Zero-point energy of ²⁰⁵Tl³⁵Cl⁺ from local energies

The ²Σ⁺ state of ²⁰⁵Tl³⁵Cl⁺, not rotating and with electron spin ignored, is modelled in cm⁻¹ on the whole line by

H = −4.746 d²/dx² + V, V = 595y² + 10y⁴, y = 1 − e⁻ˣ < 1.

Here x = 2.9(r − 2.651) for a bond length r in Å, and the reduced mass 29.873 u gives the kinetic coefficient K = 4.746. V was fitted to B3LYP/def2-TZVPP energies from 2.50 to 2.96 Å (rms error 0.2 cm⁻¹ about its unrounded minimum) and made to keep a single well outside that range; the rounded numbers define H.

Enclose the lowest eigenvalue E₀, and test the spectroscopic formulas for ²⁰⁵Tl³⁵Cl⁺ against it. All claims are about this model, not about experiment.

Bounds, including any figure marked "at least", are rounded outwards (lower ones down, upper ones up). Slacks and percentages come from the printed numbers.

Expanding, V = 595(x² − x³ + 0.6001x⁴ + …). Perturbation theory then gives levels Y₀₀ + ωₑ(v + ½) − ωₑxₑ(v + ½)², with ωₑ = 2√(4.746·595) = 106.28020, ωₑxₑ = 4.62635 and Dunham's constant Y₀₀ = 0.02991.

A Morse curve D(y − η)² has levels (2v + 1)√(KD)(1 − η) − K(v + ½)². With D = 596 and η = 0, V minus that curve is about −y² + 10y⁴, which is at least −0.03 (lowest at y = −0.224). So

E₀ ≥ √(4.746·596) − 4.746/4 − 0.03 ≥ 51.968.

For A = d/dx + W(y), H = K A†A + U with U = V − KW² + K(1 − y)dW/dy, so E₀ ≥ min U. A linear W repeats the Morse comparison. A term wy² in W keeps U bounded below for |w| < √(10/4.746) = 1.45. Take

W = −0.5 + 11.205y,
U ≈ 51.9924 − 0.8699y² + 10y⁴.

U has minima 51.9735 at y = −0.209 and 51.9735 at y = 0.209, so E₀ ≥ 51.973. That removes 11% of the Morse bound's slack. It is still 0.038 under the best upper bound below, 52.011479. In an uncertified grid solution the discarded K⟨A†A⟩ accounts for 9.2×10⁻⁵ cm⁻¹, and the rest is the mean of U above the bound.

From above, take φ = exp(−10.7x − 11.2e⁻ˣ). Integrating by parts, 22.4⟨yⁿ⁺¹⟩ = (1 − n)⟨yⁿ⟩ + n⟨yⁿ⁻¹⟩, so ⟨y⟩ = 0.04464, ⟨y²⟩ = 0.044642857, ⟨y³⟩ = 0.001993 and ⟨y⁴⟩ = 0.0058010. The kinetic energy is 4.746·10.7/2, and

E₀ ≤ ⟨H⟩ ≈ 25.391100 + 26.562500 + 0.058010, at most 52.01162.

The local energy Hφ/φ ≈ 51.97 − 0.3382y² + 10y⁴ has variance σ² = 0.043581. Also V ≥ 600y² − 0.7, which puts E₁ above 148.7. Temple's inequality, E₀ ≥ ⟨H⟩ − σ²/(E₁ − ⟨H⟩), then lowers ⟨H⟩ by 0.043581/(148.7 − 52.01162) ≈ 0.000451, to E₀ ≥ 52.01115.

Now multiply φ by a polynomial F(y). Any positive ψ gives Barta's bound E₀ ≥ min Hψ/ψ, which is the factorization with W = −ψ′/ψ; a linear program chooses F for it. Temple's bound uses the F of lowest energy (Ritz's). Each slack is the distance below 52.011479, relative to the anharmonic shift |E₀ − ωₑ/2| = 1.13.

degree ≤ | Barta | slack | Temple | slack | Ritz (upper) | time
0 | 51.965 | 4.1% | 52.01115 | 0.029% | 52.01162 | 200 ms
2 | none better | – | 52.011386 | 0.0082% | 52.011500 | 300 ms
4 | 51.974 | 3.3% | 52.011463 | 0.0014% | 52.011482 | 400 ms
6 | 52.0069 | 0.41% | 52.011477 | 0.00018% | 52.011479 | 700 ms
8 | 52.01078 | 0.062% | 52.011478 | 8.8×10⁻⁵% | 52.011479 | 1.1 s

Barta's certificate for degree ≤ 4 is F = 1 + 0.00064y − 0.0025y² + 0.0029y³ + 0.0003y⁴. Its local energy dips to 51.9740 at y = −0.253 and 51.9743 at y = 0.176, while φ has an rms width of 0.21 in y. Sturm's theorem shows that neither F nor (H − 51.974)(Fφ)/φ has a root with y ≤ 1.

No Barta bound in the table passes Temple's for φ alone. For ²⁰⁵Tl³⁵Cl⁺ the best enclosure is 52.011478 ≤ E₀ ≤ 52.011479 cm⁻¹. Hence ωₑ/2 = 53.14 is too high by at least 1.1, ωₑ/2 − ωₑxₑ/4 = 51.9835 is too low by at least 0.027 and ωₑ/2 − ωₑxₑ/4 + Y₀₀ = 52.01342 is too high by at least 0.0019.

Gaps and ratios use the printed bounds unless stated. Intermediate decimals and uncertified values are each rounded from full precision. The final lower bound is the table's at degree 8, and the worked certificates are lower rungs.